The best shape of cluster for the Hubbard model on the square lattice at n = 2/3

Spin-½ electrons move on an infinite two-dimensional lattice. The bond vectors, in the lattice basis, are (1,0), (0,1). Each site has four bonds.

  H = −Σ_bonds t T_ij + Σ_sites U d_i,

with T_ij = Σ_σ (c†_iσ c_jσ + h.c.), n_i = n_i↑ + n_i↓ and d_i = n_i↑ n_i↓. Here t = 1 and U = 8. There are n = 2/3 electrons per site, and e is the ground-state energy per site.

Which of these clusters of five sites gives the highest lower bound on e? Sites are named by position, so 10 is the site at (1,0).
  (a) 00 01 02 10 12
  (b) 01 02 10 11 21
  (c) 01 10 11 12 21
  (d) 00 01 02 10 11

Bounds are rounded outwards (lower ones down, upper ones up). Gaps come from the printed numbers.

Averaging a ground state over the lattice's symmetries keeps its energy and gives equivalent terms equal means. So if a cluster operator h has the same total coefficient, for each type of term, as one cell of H − μ Σ n_i, then e − (2/3)μ = ⟨h⟩, which is at least the lowest level λ of h over all sectors of particle number and Sᶻ. Each bound has its own best μ, and a cluster's means refer to a mixture of the lowest states of h with the right density. A cell has two bonds, so with the sites numbered as listed, equal weights are:
cluster | bonds | shape | weight of a bond | of a site
(a) | 12 14 23 35 | path | 1/2 | 1/5
(b) | 12 14 34 45 | tree | 1/2 | 1/5
(c) | 13 23 34 35 | star | 1/2 | 1/5
(d) | 12 14 23 25 45 | 4-ring, one dangling site | 2/5 | 1/5

Upper bounds come from trial states. Uncorrelated sites, filled at random so as to minimize just the on-site terms, have energy 0. A Hartree–Fock state in a quadrupled cell (local spins up to 0.39, a net spin of 0.08 per site, densities that differ by up to 0.24 on equivalent sites) gives e ≤ −0.8092. Separate strips holding 7/8 of the bonds, in matrix-product states of bond dimension 120, give e ≤ −0.9213. A gap is the distance from a lower bound to −0.9213, relative to the energy 0.9213 gained over the uncorrelated sites.

Each bound is at its best μ. N lists the particle numbers in one optimal mixture, with uncertified probabilities.
cluster | equal weights | optimized weights | gap | N | seconds
(a) | −1.8133 | −1.7470 | 90% | 3 (0.67), 4 (0.33) | 0.1
(b) | −1.7545 | −1.6109 | 75% | 3 (0.67), 4 (0.33) | 0.2
(c) | −1.5398 | −1.4213 | 54% | 2 (0.33), 4 (0.67) | 0.1
(d) | −1.5261 | −1.4574 | 58% | 3 (0.67), 4 (0.33) | 0.2

Cluster (c) is best after optimization, while with equal weights (d) is best. More bonds do not settle it: (d) has 5, against 4 in (c). Reweighting helps (b) most, by 0.1436.

The weights of (a), at μ = −0.11, round to
  h = −1.35(T_12 + T_23)/2 − 0.65(T_14 + T_35)/2 + 4.1(d_1 + d_3)/2 + 2.85 d_2 + 1.05(d_4 + d_5)/2 + 0.05(n_1 + n_3)/2 + 0.03 n_2 + 0.03(n_4 + n_5)/2.
With 0, 1, 2, … electrons the lowest levels are about 0.00, −0.98, −1.54, −1.674, −1.673, −1.34, −0.77, 0.15, 1.99, 4.70, 8.22. The proved minimum gives e ≥ −1.6741 − 0.11 × 2/3 ≥ −1.7475. A separate certificate, not shown, has less rounded coefficients, and its own minimum over all particle numbers gives −1.7470.

The weights of (d), at μ = 1.08, round to
  h = −1.01(T_12 + T_25)/2 − 0.72(T_14 + T_45)/2 − 0.27 T_23 + 3.46(d_1 + d_5)/2 + 2.87 d_2 + 0.23 d_3 + 1.44 d_4 − 0.6(n_1 + n_5)/2 − 0.3 n_2 − 0.01 n_3 − 0.17 n_4.
The levels are about 0.00, −1.18, −2.05, −2.178, −2.179, −2.12, −1.77, −0.57, 0.71, 2.87, 5.84. The proved minimum gives e ≥ −2.1786 + 1.08 × 2/3 = −1.4586. A separate certificate with less rounded coefficients gives −1.4574.

For (c), at μ = 0.57, h is the sum over rows of the coefficient times the average of the operators.
operators | equal share | mean at equal shares (uncertified) | optimized coefficient, rounded
d_i, total 8:
  d_1, d_2, d_4, d_5 | 4/5 | 0.01 | 2.8
  d_3 | 1/5 | 0.11 | 5.2
n_i, total −0.57:
  n_1, n_2, n_4, n_5 | 4/5 | 0.64 | −0.25
  n_3 | 1/5 | 0.79 | −0.32
The terms that leave no choice add −2(T_13 + T_23 + T_34 + T_35)/4.
The levels are about 0.00, −1.20, −1.802, −1.795, −1.801, −1.68, −1.10, −0.51, 0.09, 1.76, 6.86. The proved minimum gives e ≥ −1.8019 + 0.57 × 2/3 = −1.4219. A separate certificate with less rounded coefficients gives −1.4213. Equal weights let ⟨n_3⟩ exceed ⟨n_1⟩ by 0.15, and the optimum brings both to about 0.67.

The gap 0.5000 of (c) splits among the terms of H by the difference of their uncertified means:
term | coefficient per site | mean in the bound | in the best trial state | part of the gap
T_ij | −2 | 0.8267 | 0.5465 | 0.560
d_i | 8 | 0.0290 | 0.0215 | −0.060

Two shapes can share H, each adding its own λ. Pairing (c) with (a), (b) or (d) gains nothing at this precision.

Result: −1.4213 ≤ e ≤ −0.9213, a gap of 54%. The lower bound comes from the separate certificate for cluster (c). The best mean-field energy found, −0.8092, is too high by 0.1121 to 0.6121.

With U tripled, the optimized bounds become (a) −1.4188, (b) −1.3353, (c) −1.2039 and (d) −1.2122, so the lead is unchanged.